Bounds on ground-state correlations in the Kondo–Hubbard model on the triangular tube at n = 5/6

Spin-½ electrons move on an infinite one-dimensional lattice with sites A, B and C in each cell. Each site i also has a localized spin ½, labelled i′. Each cell's bonds, with the far end's cell offset in brackets, are of two types:
  α (legs): A–A(1), B–B(1), C–C(1), with t = 1
  β (rungs): A–B, A–C, B–C, with t = 2
Each site has four bonds.

  H = −Σ_bonds t T_ij + Σ_sites [U d_i + J_K S_i·S_i′],

with T_ij = Σ_σ (c†_iσ c_jσ + h.c.), n_i = n_i↑ + n_i↓, d_i = n_i↑ n_i↓ and S_i the spin at i. Here U = 1 and J_K = 4. There are n = 5/6 electrons per site, or 5/2 per cell, and e is the ground-state energy per site. What can be proved about ⟨d(A0)⟩ and ⟨S(A0)·S(A0′)⟩ and about other local means, in any ground state averaged over the translations and point symmetries of H? Sites are named by position, so B1 is site B of cell 1.

Bounds and proved ranges are rounded outwards (lower ends down, upper ends up), and a tiny safety margin can shift even round values. Percentages and ratios come from the printed numbers.

Averaging also over spin rotations changes none of the means bounded here. The state's expectation values (moments) have the given density, and obey four more kinds of constraint. Minimizing and maximizing a mean over all symmetric moments that do so is a semidefinite program, whose dual certifies the range.

Positivity: ⟨O†O⟩ ≥ 0 for every O on one bond, and for all linear combinations of the following. Operators are taken from windows: those of radius 0 to 2, counted in bonds, around the site A0 hold 1, 5 and 11 sites. The largest supplies c_i; {b_i, S_i′ c_i}. That of radius 1 supplies S_i; {n_i, n_i², S_i S_i′}; c_i c_i; c†_i c_j; c_i c_j; ñ_i c_j; S_i c_j; c†_i c_j c_j; S_i S_j; S_i c_l. Here a pair i, j is a bond; l is two bonds from i; ñ_i = n_i − 1; b_iσ = (2n_i,−σ − 1)c_iσ. Adjoints and all spin components are included, and an index may be primed. These involve 815 moments and give e ≥ −3.667.

Energy: a ground state lies below every trial state. Uncorrelated sites, filled at random so as to minimize just the on-site terms, have energy −2.5. A Fermi sea among frozen local spins (hardly any net spin) gives e ≤ −2.712. Matrix-product states of bond dimension 16, 40 and 100 give e ≤ −3.458, −3.513 and −3.527. So the moments' energy is held below −3.527.

Stationarity: ⟨[H, O]⟩ = 0 for every number-conserving O. A search among O of low degree gave 22 independent equations with no new moments, raising the bound to −3.661.

Stability: the state is a ground state of H − μN for some chemical potential μ, so ⟨O†[H − μN, O]⟩ ≥ 0. This is imposed for linear combinations of one-site operators from the window of radius 1. Since μ is unknown, they have to conserve N. For Hermitian O it is the sum rule ⟨[O, [H, O]]⟩ ≥ 0, and with X_ij = Σ_σ (c†_iσ c_jσ + h.c.) n_i,−σ:
  O = n(A0) gives 4⟨T(A0,B0)⟩ + 2⟨T(A0,A1)⟩ ≥ 0;
  O = d(A0) gives 4⟨X(A0,B0)⟩ + 2⟨X(A0,A1)⟩ ≥ 0;
  O = Sᶻ(A0) gives −(8/3)⟨S(A0)·S(A0′)⟩ + ⟨T(A0,B0)⟩ + 0.5⟨T(A0,A1)⟩ ≥ 0.

The table has the proved ranges as constraints are added, and then as some are weakened again.
constraints | ⟨d(A0)⟩ | ⟨S(A0)·S(A0′)⟩ | seconds
single bonds and energy | 0.000 to 0.343 | −0.619 to 0.159 | 0.1
positivity and energy | 0.015 to 0.117 | −0.564 to −0.329 | 6
+ stationarity | 0.038 to 0.096 | −0.522 to −0.372 | 6
+ stability | 0.038 to 0.096 | −0.522 to −0.372 | 5
all four, with the mean-field ceiling −2.712 | 0.012 to 0.214 | −0.561 to −0.127 | 5
no energy ceiling | 0.012 to 0.417 | −0.561 to 0.001 | 4
no energy ceiling and no stability | 0.000 to 0.417 | −0.567 to 0.209 | 3
For ⟨d(A0)⟩, stationarity narrows the range by 43%. With no ceiling it is 7.0 times as wide. For ⟨S(A0)·S(A0′)⟩, stationarity narrows the range by 36%. With no ceiling it is 3.7 times as wide, and there stability cuts 28% of the range.

With all constraints, and P_ij = c†_i↑ c†_i↓ c_j↓ c_j↑ + h.c., the proved ranges are these, beside uncertified values.
mean | bonds apart | proved range | best trial state | mean field
⟨d(A0)⟩ | 0 | 0.038 to 0.096 | 0.062 | 0.137
⟨T(A0,B0)⟩ | 1 | 0.549 to 0.871 | 0.728 | 1.092
⟨T(A0,A1)⟩ | 1 | 0.162 to 0.548 | 0.275 | 0.283
⟨T(B0,A1)⟩ | 2 | −0.203 to 0.068 | −0.043 | −0.128
⟨T(A0,A2)⟩ | 2 | −0.375 to 0.403 | 0.001 | 0.146
⟨S(A0)·S(A0′)⟩ | 0 | −0.522 to −0.372 | −0.465 | −0.096
⟨S(A0′)·S(A1′)⟩ | 1 | −0.328 to 0.194 | 0.021 | 0.136
⟨S(A0)·S(A1)⟩ | 1 | −0.116 to 0.084 | −0.003 | 0.015
⟨S(A0′)·S(B0′)⟩ | 1 | −0.235 to 0.080 | −0.111 | −0.124
⟨S(A0)·S(B0)⟩ | 1 | −0.119 to −0.005 | −0.074 | −0.129
⟨S(A0)·S(A2)⟩ | 2 | −0.195 to 0.138 | 0.001 | 0.004
⟨S(B0′)·S(A1′)⟩ | 2 | −0.304 to 0.250 | −0.010 | −0.068
⟨n(A0) n(A1)⟩ | 1 | 0.526 to 0.826 | 0.673 | 0.679
⟨n(A0) n(B0)⟩ | 1 | 0.552 to 0.716 | 0.614 | 0.542
⟨n(A0) n(A2)⟩ | 2 | 0.400 to 0.995 | 0.691 | 0.691
⟨P(A0,A1)⟩ | 1 | −0.084 to 0.106 | 0.006 | 0.005

The sign of the spin correlation is antiferromagnetic for ⟨S(A0)·S(A0′)⟩ and ⟨S(A0)·S(B0)⟩, and left open for ⟨S(A0′)·S(A1′)⟩, ⟨S(A0)·S(A1)⟩, ⟨S(A0′)·S(B0′)⟩, ⟨S(A0)·S(A2)⟩ and ⟨S(B0′)·S(A1′)⟩. The ranges prove, for instance, ⟨T(A0,B0)⟩ > ⟨T(A0,A1)⟩. They exclude the mean-field value of ⟨d(A0)⟩, ⟨T(A0,B0)⟩, ⟨S(A0)·S(A0′)⟩, ⟨S(A0)·S(B0)⟩ and ⟨n(A0) n(B0)⟩. The energy itself is known to 13% of the 1.027 gained over the uncorrelated sites: −3.661 ≤ e ≤ −3.527.